30 strictly correlated electrons in a dome-shaped dot

In the continuous plane, 30 electrons have a density ρ ∝ √(1 − r²/4) for r < 2. Pairs at distance d repel with w = 1/d. V is the least mean repulsion of any plan, a joint distribution of the 30 positions with density ρ.

Bounds on V and on integrals are rounded outwards (lower ones down, upper ones up), and percentages come from the printed numbers unless stated otherwise. The tangent's constant term is rounded down.

For a closed-form bound, project each position stereographically to a unit vector X in three dimensions, with r = 1 on the equator. Then 1/d = cc′/|X − X′| for c² = 2/(1 + r²). By its tangent in |X − X′|² near 1.45², 1/|X − X′| is at least 0.7064 + 0.328 X·X′. The pair sums are squares of Σc and ΣcX less self-terms, and a mean square is at least the squared mean. With ∫ρc ≥ 28.12, ∫ρc² ≤ 27.64 and |∫ρcX| ≥ 0.28, this gives V ≥ ½[0.7064(28.12² − 27.64) + 0.328(0.28² − 27.64)] ≥ 265.

Upper bounds. The mean number N(r) within r is 1, 2, … at r = 0.299, 0.424, 0.521, 0.603, 0.677, 0.744, 0.806, 0.864, 0.920, 0.973, 1.02, 1.07, 1.12, 1.17, 1.22, 1.26, 1.31, 1.35, 1.40, 1.44, 1.49, 1.53, 1.58, 1.62, 1.67, 1.72, 1.77, 1.83, 1.89. Cut ρ into 3000 thin annuli of equal weight, deal them into 100 equally likely configurations, optimize each one's angles and rotate it at random. Placing electrons at N(r) = t, 1 + t, 2 + t, … for 0 < t < 1 gives V ≤ 330.928, the zigzag t, 2 − t, 2 + t, 4 − t, 4 + t, … gives 330.836, and annealing the deal gives 330.404 (25 s).

Lower bounds. Suppose w ≥ g = u(r) + u(r′) + Σ_{l≤L} K_l(r, r′) cos lθ at all radii and mutual angles θ, where each kernel K_l is positive semidefinite. Summed over all pairs and self-pairs, its term is a sum of squared multipole moments, which average at least those of ρ (zero for l > 0). So V ≥ 29∫ρu + ½∬ρρK₀ − ½Σ∫ρK_l(r, r). A semidefinite program finds g in 22 radial splines, and interval arithmetic checks it everywhere, lowering it slightly where needed. Gaps to the best plan are relative to its repulsion:
L | unknowns | V ≥ | gap | time | g at r = r′ = 1.2
0 | 253 | 203.436 | 38% | 4 s | 0.417
1 | 506 | 267.760 | 19% | 7 s | 0.589 + 0.281 cos θ
2 | 759 | 296.251 | 10% | 8 s | 0.693 + 0.430 cos θ + 0.154 cos 2θ
3 | 1012 | 311.003 | 5.9% | 10 s | 0.765 + 0.542 cos θ + 0.249 cos 2θ + 0.098 cos 3θ
4 | 1265 | 319.207 | 3.4% | 11 s | 0.819 + 0.625 cos θ + 0.317 cos 2θ + 0.156 cos 3θ + 0.063 cos 4θ
6 | 1771 | 326.745 | 1.1% | 15 s | 0.893 + 0.749 cos θ + 0.425 cos 2θ + 0.249 cos 3θ + 0.140 cos 4θ + 0.072 cos 5θ + 0.027 cos 6θ
8 | 2277 | 329.296 | 0.34% | 26 s | 0.937 + 0.824 cos θ + 0.490 cos 2θ + 0.305 cos 3θ + 0.189 cos 4θ + 0.112 cos 5θ + 0.062 cos 6θ + 0.030 cos 7θ + 0.011 cos 8θ
12 | 3289 | 330.113 | 0.088% | 45 s | 0.966 + 0.876 cos θ + 0.536 cos 2θ + 0.347 cos 3θ + 0.226 cos 4θ + 0.145 cos 5θ + 0.090 cos 6θ + 0.053 cos 7θ + 0.029 cos 8θ + 0.015 cos 9θ + 0.006 cos 10θ + 0.002 cos 11θ + 0.001 cos 12θ

So 330.113 ≤ V ≤ 330.404. What follows is uncertified. In the best plan, multipole fluctuations account for 2% of the unrounded gap (l = 2) and 2% (l = 3). The rest is any other l, w − g on the plan's pairs, and discretization.

The bound's derivative approximates the Kantorovich potential v = δV/δρ; a trap −v would balance the repulsion. The last three columns are averages over the best plan, for an electron at r and for the count within r:
r | N(r) | ρ | v − v(1.9) | r² × outward force | distance to nearest neighbour | count's variance
0.13 | 0.19 | 3.6 | 13.1 | 0.02 | 0.55 | 0.2
0.23 | 0.59 | 3.6 | 12.9 | 0.10 | 0.55 | 0.2
0.59 | 3.83 | 3.4 | 11.7 | 1.69 | 0.55 | 0.2
0.81 | 7.07 | 3.3 | 10.5 | 4.17 | 0.56 | 0.6
0.98 | 10.13 | 3.1 | 9.28 | 7.50 | 0.56 | 1.8
1.1 | 12.52 | 3.0 | 8.30 | 10.55 | 0.58 | 0.4
1.3 | 16.83 | 2.7 | 6.41 | 17.16 | 0.61 | 0.6
1.4 | 19.07 | 2.6 | 5.35 | 21.57 | 0.60 | 0.4
1.6 | 23.52 | 2.1 | 3.12 | 28.51 | 0.63 | 0.6
1.7 | 25.61 | 1.9 | 2.03 | 30.66 | 0.67 | 0.7
1.9 | 29.09 | 1.1 | 0 | 33.39 | 0.73 | 0.6

How closely the rounded series for g follow w at r = r′ = 1.2 (rounded and not yet lowered, they can slightly exceed it):
θ | w | L = 1 | L = 2 | L = 4 | L = 12
15° | 3.192 | 0.860 | 1.242 | 1.839 | 2.625
30° | 1.610 | 0.832 | 1.142 | 1.487 | 1.609
45° | 1.089 | 0.788 | 0.997 | 1.088 | 1.086
60° | 0.833 | 0.730 | 0.831 | 0.786 | 0.835
75° | 0.684 | 0.662 | 0.671 | 0.627 | 0.685
90° | 0.589 | 0.589 | 0.539 | 0.565 | 0.590
105° | 0.525 | 0.516 | 0.448 | 0.525 | 0.524
120° | 0.481 | 0.449 | 0.401 | 0.473 | 0.483
150° | 0.431 | 0.346 | 0.398 | 0.405 | 0.432
180° | 0.417 | 0.308 | 0.417 | 0.418 | 0.416

Each program's dual is a relaxed pair distribution. In any plan 30 + 2⟨Σ_{i<j} cos lθ⟩ is a mean square, but these distributions need to keep it nonnegative only for l ≤ L:
l | L = 1 | L = 2 | L = 4 | L = 12 | plan
1 | 0.1 | 0.2 | 0.1 | 0.2 | 0.2
2 | −831 | 0.3 | 0.5 | 0.9 | 0.9
3 | 116 | −817 | 2.2 | 0.7 | 0.6
4 | 873 | 132 | 1.0 | 1.4 | 2.0
5 | −109 | 93 | −744 | 8 | 7
6 | −783 | 832 | 155 | 7 | 6